Bounds on the spin states of ions of spin 1/2 and 1 joined by two ligands at 80°

The cluster has seven orbitals and 11 electrons, with model parameters in eV:
- ion A: orbital d₁ at ε = −2; U = 4
- ligands L and M: orbitals x and y at ε = −6; U = 3, J = 0.6
- ion B: orbitals d₁ and d₂ at ε = −4.4; U = 4, J = 0.8
Each atom has Σ εᵢnᵢ + U Σ nᵢ↑nᵢ↓, plus Kanamori's (U − 5J/2)nᵢnⱼ − 2J Sᵢ·Sⱼ + J(c†ᵢ↑c†ᵢ↓cⱼ↓cⱼ↑ + h.c.) for each pair of its orbitals. The hopping −t Σσ (c†ᵢσ cⱼσ + h.c.) has t = 0.96 for A(d₁)–L(x) and A(d₁)–M(x); t = −0.96 for B(d₁)–L(x) and B(d₁)–M(x); t = 1.15 for A(d₁)–L(y), B(d₁)–L(y), A(d₁)–M(y) and B(d₁)–M(y).

E(S) is this finite model's lowest energy with total spin S, measured from −33.2 eV, the rounded minimum without hopping. Which spin is lowest, and how much of the Hilbert space does a proof need?

Bounds are rounded outwards (lower ones down, upper ones up, after a tiny safety margin that can shift even round values). Unless stated otherwise, differences and percentages come from the printed numbers.

Write n(s) for an atom with n electrons and spin s. The atomic multiplets used below are
- A: 0(0) at 0; 1(1/2) at −2; 2(0) at 0
- L and M: 2(1) at −10.8; 2(0) at −9.6; 3(1/2) at −12; 4(0) at −12
- B: 2(1) at −7.2; 2(0) at −5.6 and −4; 3(1/2) at −5.2; 4(0) at −1.6

Sort the states of spin S into classes by the multiplet on each atom, merging classes that differ by a symmetry of the bond pattern. If a state's parts have lengths xₖ, then ⟨H⟩ ≥ Σ fₖxₖ² − 2Σ τₖₗxₖxₗ, where fₖ is class k's atomic energy and τₖₗ, for l < k, is the norm of the hopping between two classes. So this comparison matrix's lowest eigenvalue bounds E(S) from below. H also conserves the parity of the electron count in each of {A(d₁), L(x), L(y), M(x), M(y), B(d₁)} and B(d₂), so each parity sector can have its own matrix, and E(S) is at least the least of their bounds. Numerically a lowest state lies in (odd, even) for S = 1/2 and (even, odd) for S = 3/2. There the matrix has 20 classes for S = 1/2 and five classes for S = 3/2, of which the table lists the main ones.

class | A L M B | f | τ to earlier rows, S = 1/2 | τ to earlier rows, S = 3/2 | x² at the bound, S = 1/2 | true weight
1 | 1(1/2) 4(0) 4(0) 2(1) | 0 | no such state | – | – | –
2 | 1(1/2) 4(0) 4(0) 2(0) | 1.6 | – | no such state | 0.092 | 0.190
3 | 1(1/2) 4(0) 3(1/2) 3(1/2) | 2 | 2.12 to 2 | 2.12 to 1 | 0.420 | 0.415
4 | 2(0) 4(0) 3(1/2) 2(1) | 2 | no such state | 2.12 to 1 | – | –
5 | 1(1/2) 4(0) 4(0) 2(0) | 3.2 | 2.12 to 3 | no such state | 0.050 | 0.081
6 | 2(0) 4(0) 3(1/2) 2(0) | 3.6 | 2.12 to 2 | no such state | 0.046 | 0.070
7 | 0(0) 4(0) 4(0) 3(1/2) | 4 | 3.00 to 3 | no such state | 0.069 | 0.010
8 | 2(0) 3(1/2) 3(1/2) 3(1/2) | 4 | 2.12 to 3, 1.83 to 6 | 2.12 to 3, 2.12 to 4 | 0.094 | 0.080
9 | 2(0) 4(0) 2(1) 3(1/2) | 5.2 | 1.50 to 3, 1.30 to 6 | 1.50 to 3, 1.50 to 4 | 0.032 | 0.039
10 | 2(0) 4(0) 3(1/2) 2(0) | 5.2 | 2.12 to 5, 1.83 to 8, 1.30 to 9 | no such state | 0.026 | 0.029
11 | 1(1/2) 3(1/2) 3(1/2) 4(0) | 5.6 | 2.12 to 3 | no such state | 0.050 | 0.037
12 | 2(0) 4(0) 2(0) 3(1/2) | 6.4 | 1.50 to 3, 0.749 to 6, 0.749 to 10 | no such state | 0.018 | 0.011
13 | 1(1/2) 4(0) 2(1) 4(0) | 6.8 | 1.50 to 3 | no such state | 0.017 | 0.002
14 | 0(0) 4(0) 3(1/2) 4(0) | 7.6 | 2.12 to 7, 2.59 to 11, 1.83 to 13 | no such state | 0.017 | 0.002
the rest | … | … | … | … | 0.069 | 0.034

With their entries unrounded, the whole matrices' lowest eigenvalues are at least −4.436 and −2.922. Next, keep all states below a cut in f. Alone they give an upper bound. Keeping their coupling to the rest, whose own block is replaced by floors from its comparison matrix, gives a lower bound. For S = 1/2 the cuts keep 1, 23, 68 and 96 of 112 states. The last row is a verified diagonalization, and the others took 0.1 s in all.

method | E(1/2) | E(3/2)
classes by charge alone | ≥ −4.910 | ≥ −3.245
classes by multiplet | ≥ −5.347 | ≥ −3.245
classes by multiplet and parity | ≥ −4.436 | ≥ −2.922
cut at 1 eV | [−4.436, 0.001] | [−2.922, 0.001]
cut at 3 eV | [−4.267, −2.158] | [−2.632, −2.158]
cut at 6 eV | [−2.825, −2.507] | [−2.632, −2.631]
cut at 10 eV | [−2.735, −2.662] | [−2.632, −2.631]
all states | [−2.7344, −2.7343] | [−2.6316, −2.6315]

For S = 1/2 the multiplet bound in the sector shown misses the last row's upper end by 1.7017 eV, or 62% of |E(1/2)|, which measures the gain from hopping. Making the true state's couplings between classes all negative accounts for <0.1% of the unrounded slack; that part is interference around loops of classes. Finer classes needn't help: for S = 1/2, splitting the charge classes by multiplet lowers the bound. The ground state is a doublet, and the quartet is 102.7 to 102.9 meV higher. Given its upper bound, the rows down to the cut at 3 eV already exclude the other spin shown.

With every hopping scaled, the bound by multiplet and parity and a numerical eigenvector give these brackets.

factor | E(1/2) | E(3/2) | width/|E(1/2)|
0.25 | [−0.299, −0.261] | [−0.2690, −0.2612] | 15%
0.5 | [−1.257, −0.901] | [−0.964, −0.898] | 40%
1.5 | [−8.515, −5.681] | [−5.129, −4.576] | 50%
2 | [−12.712, −8.743] | [−7.413, −6.595] | 45%